Choosing moments to bound the energy of a seven-site cluster with nine bonds in the Hubbard model

The seven sites have one orbital each, and the nine bonds are 1–2–3–4–5, 1–6, 2–4, 2–5, 2–6 and 2–7. The Hamiltonian is H = −t Σ hᵢⱼ + U Σ nᵢ↑nᵢ↓, where hᵢⱼ = Σσ (c†ᵢσ cⱼσ + h.c.) hops along a bond. Here t = −1 and U = 8, so energies are in units of |t|.

E₀ is the lowest energy of this finite lattice model with six electrons. Which of 10 families of constraints raise a lower bound on it most?

Bounds are rounded outwards (lower ones down, upper ones up). Unless stated otherwise, gaps and percentages come from the printed numbers.

The one-electron levels are −2.087, −1.348, −1, 0, 0.199, 1.166 and 3.070, so six free electrons close a shell below a gap of 1.000, at a total of −8.87. With the interaction, the best determinant found, which breaks spin symmetry with |n↑ − n↓| up to 0.95, gives E₀ ≤ −3.4175, and a Lanczos vector of spin 0 over 1225 determinants gives E₀ ≤ −3.9732. Their difference, 0.5557, serves as the correlation energy.

A ground state makes the matrix ⟨A†B⟩ positive semidefinite for A, B in any list of operators, and has ⟨A†(Σnᵢ − 6)⟩ = 0, so the least ⟨H⟩ under these conditions is a lower bound. The first list has 1, cᵢσ, nᵢ, nᵢ↑nᵢ↓, cᵢ↑cᵢ↓, the spins Sᵢ and their adjoints. Averaging over spin rotations and the four permutations of the sites that preserve H leaves 92 unknown moments, and the bound is −8.5392. No state has the optimal moments found. They make site 2 empty, single and double with probabilities p₀ = 0.000, p₁ = 1.000 and p₂ = 0.000, for which Cauchy–Schwarz limits √(⟨h₁₂⟩² + ⟨h₂₃⟩² + ⟨h₂₄⟩² + ⟨h₂₅⟩² + ⟨h₂₆⟩² + ⟨h₂₇⟩²) to √(8p₁)(√p₀ + √p₂) = 0.00, yet they have √(0.583² + 0.626² + 0.664² + 0.626² + 0.583² + 1.447²) = 2.00.

At site 4 the equations of motion are
  [c₄↑, H] = c₂↑ + c₃↑ + c₅↑ + 8n₄↓c₄↑,
  [n₄↓c₄↑, H] = 8n₄↓c₄↑ + (n₄↓c₂↑ − S⁻₄c₂↓ + c†₂↓c₄↑c₄↓) + (n₄↓c₃↑ − S⁻₄c₃↓ + c†₃↓c₄↑c₄↓) + (n₄↓c₅↑ − S⁻₄c₅↓ + c†₅↓c₄↑c₄↓).
They suggest some of these 10 candidates, each taken together with adjoints, spin-rotated images and i ↔ j:
- Hubbard operators: nᵢ↓cᵢ↑ on the 7 sites
- spin-flip hops: c†ᵢ↑cⱼ↓ on the 9 bonds
- triplet pairs: cᵢ↑cⱼ↑ on the 9 bonds
- spin-dressed electrons: Sᶻᵢcⱼ↑ + S⁻ᵢcⱼ↓ on the 9 bonds
- pair-dressed holes: c†ⱼ↓cᵢ↑cᵢ↓ on the 9 bonds
- electron triples: cᵢ↑cᵢ↓cⱼ↑ on the 9 bonds
- distant spin dressings: Sᶻᵢcₖ↑ + S⁻ᵢcₖ↓ on the 12 pairs i, k two bonds apart
- two-site density matrices: ρ ⪰ 0 on the 9 bonds
- three-site density matrices: ρ ⪰ 0 on the 16 connected triples
- stationarity conditions: ⟨[H, A†B]⟩ = 0, true of any eigenstate, for A and B of the form cᵢ↑ or nᵢ↓cᵢ↑

Each round tries every candidate left. The table gives the share of the remaining gap that it closes, and the best is kept. A row ends when its family is kept. We stop after six rounds. Figures for sets whose bounds aren't printed use unrounded values.

candidate | round 1 | round 2 | round 3 | round 4 | round 5 | round 6
Hubbard operators | 69% | 33%
spin-flip hops | 2% | 14% | 3% | <0.1% | 0% | 0%
triplet pairs | 0% | 6% | 1% | 0% | 0% | 0%
spin-dressed electrons | 0% | 25% | 46%
pair-dressed holes | 39% | 11% | 14% | 14%
electron triples | 0% | 10% | 1% | 0.3% | 1% | 1%
distant spin dressings | 0% | 1% | 10% | 9% | 10%
two-site density matrices | 49% | 0% | 0% | 0% | 0% | 0%
three-site density matrices | 86%
stationarity conditions | 0% | 6% | 14% | 5% | 5% | 6%

round | added | moments | largest block | seconds for the kept set | E₀ ≥ | gap/correlation energy
1 | three-site density matrices | 660 | 10 | 0.4 | −4.6041 | 114%
2 | Hubbard operators | 660 | 10 | 0.5 | −4.3954 | 76%
3 | spin-dressed electrons | 694 | 21 | 0.6 | −4.1992 | 41%
4 | pair-dressed holes | 765 | 32 | 0.7 | −4.1670 | 35%
5 | distant spin dressings | 1029 | 43 | 1.1 | −4.1477 | 31%
6 | stationarity conditions | 1041 | 43 | 1.2 | −4.1371 | 29%

The spin-dressed electrons work together with the three-site density matrices: they raise the bound by under 0.001 in round 1, but by 0.159 in round 2. Once the three-site density matrices are in, the gain from Hubbard operators falls from 3.151 to 0.2087. Leaving one family out of the final set multiplies its gap by 1.74 (three-site density matrices), 1.98 (Hubbard operators), 1.79 (spin-dressed electrons), 1.19 (pair-dressed holes), 1.12 (distant spin dressings) and 1.06 (stationarity conditions).

Here are some uncertified moments of the optima found, beside the symmetry-averaged trial state's.

moment | round 1 | round 2 | round 6 | trial state
⟨n₁⟩ | 0.845 | 0.882 | 0.911 | 0.993
⟨n₂⟩ | 0.867 | 0.805 | 0.784 | 0.783
⟨n₃⟩ | 0.843 | 0.833 | 0.831 | 0.782
⟨n₄⟩ | 0.843 | 0.824 | 0.795 | 0.764
⟨n₇⟩ | 0.914 | 0.940 | 0.937 | 0.902
⟨n₁↑n₁↓⟩ | 0.009 | 0.015 | 0.018 | 0.031
⟨n₂↑n₂↓⟩ | 0.083 | 0.050 | 0.048 | 0.044
⟨n₃↑n₃↓⟩ | 0.021 | 0.012 | 0.009 | 0.007
⟨n₄↑n₄↓⟩ | 0.023 | 0.026 | 0.020 | 0.022
⟨n₇↑n₇↓⟩ | 0.016 | 0.011 | 0.010 | 0.013
⟨h₁₂⟩ | −0.757 | −0.573 | −0.493 | −0.265
⟨h₁₆⟩ | −0.336 | −0.551 | −0.590 | −0.796
⟨h₂₃⟩ | −0.755 | −0.611 | −0.562 | −0.558
⟨h₂₄⟩ | −0.407 | −0.496 | −0.544 | −0.584
⟨h₂₇⟩ | −0.943 | −0.751 | −0.687 | −0.859
⟨S₁·S₂⟩ | −0.192 | −0.064 | −0.059 | −0.010
⟨S₁·S₆⟩ | 0.146 | −0.140 | −0.267 | −0.682
⟨S₂·S₃⟩ | −0.182 | −0.060 | −0.079 | −0.073
⟨S₂·S₄⟩ | 0.078 | 0.064 | 0.017 | 0.027

The mean occupations per one-electron orbital, each rounded on its own, are:

level | round 1 | round 2 | round 6 | trial state
−2.087 | 1.923 | 1.592 | 1.510 | 1.481
−1.348 | 1.259 | 1.436 | 1.363 | 1.406
−1.000 | 1.013 | 1.158 | 1.207 | 1.391
0.000 | 0.716 | 0.560 | 0.591 | 0.410
0.199 | 0.668 | 0.785 | 0.798 | 0.645
1.166 | 0.402 | 0.375 | 0.411 | 0.535
3.070 | 0.020 | 0.095 | 0.120 | 0.133

With the multipliers checked in interval arithmetic, the families kept give −4.1371 ≤ E₀ ≤ −3.9732. For other values of U, here is the bracket with the first list and Hubbard operators, and the share of it that one more family closes.

U | −8 | −2 | 1 | 2 | 4 | 16
E₀ ≤ | −26.713 | −12.334 | −7.513 | −6.443 | −5.082 | −3.504
E₀ ≥ | −27.431 | −12.514 | −7.594 | −6.788 | −5.991 | −5.021
spin-flip hops | 0.2% | 4% | 0% | 0% | 0% | 0%
triplet pairs | 0% | 0% | 0% | 0% | 0% | 0%
spin-dressed electrons | 30% | 61% | 83% | 79% | 67% | 75%
pair-dressed holes | 43% | 48% | 37% | 26% | 9% | 4%
electron triples | 0% | 0% | 0% | 0% | 0% | 16%
distant spin dressings | 5% | 25% | 45% | 36% | 28% | 16%
two-site density matrices | 17% | 26% | 24% | 33% | 35% | 66%
three-site density matrices | 71% | 78% | 82% | 82% | 72% | 82%
stationarity conditions | 1% | 1% | 2% | 2% | 3% | 4%